Delsarte–Yudin bounds for 41 particles on a circle with the double-Gaussian potential exp(−1.5r²) − 0.25 exp(−0.375r²)

N = 41 classical particles lie on the unit circle in ℝ², and r is the chord between two. The energy E sums exp(−1.5r²) − 0.25 exp(−0.375r²) over all 820 pairs, and E₀ is its minimum. Particles may coincide.

Bounds, including those on the energy's second difference in N, are rounded outwards (lower ones down, upper ones up). Gaps and the slack on the trial come from the printed bounds, and shares of the slack are rounded so that they add up.

Write exp(−1.5r²) − 0.25 exp(−0.375r²) as f(t), with t = x·y = 1 − r²/2. For a pair at the angle θ put P_k(t) = cos kθ. By the addition theorem, each structure factor S_k = 1 + (2/41) Σ_pairs P_k(t) is a sum of squares. For h = Σ c_k P_k,
E = 840.5 c₀ − 20.5 h(1) + Σ_pairs (f − h) + 20.5 Σ_(k≥1) c_k S_k,
so E₀ ≥ 840.5 c₀ − 20.5 h(1) if h ≤ f and c₁, c₂, … ≥ 0. Numerically f = 0.108 + 0.299 P₁ + 0.206 P₂ + 0.0934 P₃ + 0.0322 P₄ + 0.00907 P₅ + 0.00216 P₆ + 0.000445 P₇ + (8.10×10⁻⁵) P₈ + … No coefficient with 1 ≤ k ≤ 20 is below −10⁻⁵.

Linear programs find h, and interval arithmetic proves h ≤ f. The dual optimum (uncertified) gives a particle w partners at each contact point t, and its first negative S_k shows the least degree worth trying next.
degree | t (w) with w ≥ 0.01 | f(t) | lower bound | next S_k ≤ −0.002 (k ≤ 41) | seconds
1 | −0.025 (40) | −0.07 | −58 | S₂ = −39 | 0.03
2 | −1 (13.5), 0.474 (26.5) | −0.053, 0.038 | 5.8 | S₃ = −39 | 0.02
3 | −0.711 (20.3), 0.685 (19.7) | −0.063, 0.191 | 50.5 | S₄ = −39 | 0.05
4 | −1 (8.2), −0.317 (16.3), 0.79 (15.6) | −0.053, −0.074, 0.319 | 68.18 | S₅ = −39 | 0.03
5 | −0.867 (13.6), −0.009 (13.5), 0.849 (12.9) | −0.058, −0.069, 0.412 | 73.48 | S₆ = −39 | 0.03
7 | −0.924 (10.2), −0.387 (10.2), 0.372 (10.1), 0.91 (9.5) | −0.056, −0.073, −0.004, 0.53 | 75.0918 | S₈ = −39 | 0.03
9 | −0.951 (8.2), −0.59 (8.2), −0.006 (8.1), 0.578 (8.1), 0.939 (7.4) | −0.055, −0.067, −0.069, 0.1, 0.594 | 75.15295 | S₁₀ = −38 | 0.04
12 | −1 (3.1), …, −0.125 (6.3), 0.347 (6.3), 0.739 (6.2), 0.961 (5.6) | −0.053, …, −0.073, −0.012, 0.251, 0.647 | 75.154453 | S₁₃ = −38 | 0.03
41 | −0.994 (2.5), …, 0.974 (0.19), 0.977 (0.22), 0.979 (0.23), 0.99 (1.3) | −0.054, …, 0.68, 0.688, 0.693, 0.722 | 75.154455 | – | 0.02

The best of 300 descents puts the particles on 38 sites, to within r = 0.02: 3 sites holding 2 and 35 sites holding 1. Between sites t runs from −1 to 0.99994. Its S_k start 0, 0, 0, 0, 0, 0, 0, 2×10⁻¹¹. Its verified energy gives 75.154455 ≤ E₀ ≤ 75.154456. Random positions average 88.32, so the correlation energy (the amount that the upper bound saves) is 13.17. Relative to the correlation energy, the gap is 1000% at degree 1, 527% at 2, 187% at 3, 53% at 4, 13% at 5, 0.48% at 7, 0.011% at 9, under 0.0001% at 12 and under 0.0001% at 41.

A short certificate is exactly
h = 0.1077062 + 0.298709 P₁ + 0.206166 P₂ + 0.093416 P₃ + 0.032231 P₄ + 0.009067 P₅ + 0.002158 P₆ + 0.000445 P₇ + 0.000081 P₈ + 0.000013 P₉,
with h ≤ f proved on 15 subintervals. It has h(1) = 0.7499922 against f(1) = 0.75, so E₀ ≥ 75.15222. Its slack on the trial is 0.00224. From unrounded values, the S_k supply under 0.1% of that. The table shares out the rest, assigning the trial's pairs to the nearest local minimum of f − h.
t | P₁, P₂, P₃, P₄, P₅, P₆, P₇, P₈, P₉ | f | h | pairs | share of slack
−0.948 | −0.948, 0.797, −0.564, 0.272, 0.049, −0.364, 0.642, −0.852, 0.974 | −0.0551038 | −0.0551046 | 181 | 19.2%
−0.604 | −0.604, −0.27, 0.931, −0.854, 0.101, 0.732, −0.985, 0.458, 0.432 | −0.0669414 | −0.0669423 | 163 | 20.3%
0.029 | 0.029, −0.998, −0.087, 0.993, 0.145, −0.985, −0.202, 0.973, 0.258 | −0.0663757 | −0.0663769 | 160 | 21.0%
0.59 | 0.59, −0.304, −0.948, −0.815, −0.014, 0.799, 0.957, 0.33, −0.568 | 0.1084719 | 0.1084718 | 152 | 13.4%
0.943 | 0.943, 0.778, 0.525, 0.212, −0.125, −0.448, −0.72, −0.91, −0.996 | 0.6032838 | 0.6032823 | 164 | 26.1%

The same h gives E₀ ≥ 0.0538531N² − 0.3749961N for every N.
N | lower | trial's sites × occupancy | upper
39 | 67.28571 | 39×1 | 67.28774
40 | 71.16511 | 1×2 + 38×1 | 71.16724
41 | 75.15222 | 3×2 + 35×1 | 75.154456
42 | 79.24703 | 3×2 + 36×1 | 79.24939
43 | 83.44954 | 3×2 + 37×1 | 83.45202
With the best bounds for 41, this puts E₀(42) − 2E₀(41) + E₀(40) between 0.1032 and 0.1078.

Must particles come close? If all pairs have r ≥ r₀, h ≤ f is only needed there, and degree 41 gives no gain for r₀ = 0.02, no gain for r₀ = 0.05 and no gain for r₀ = 0.1. The upper bound isn't exceeded, so this decides nothing.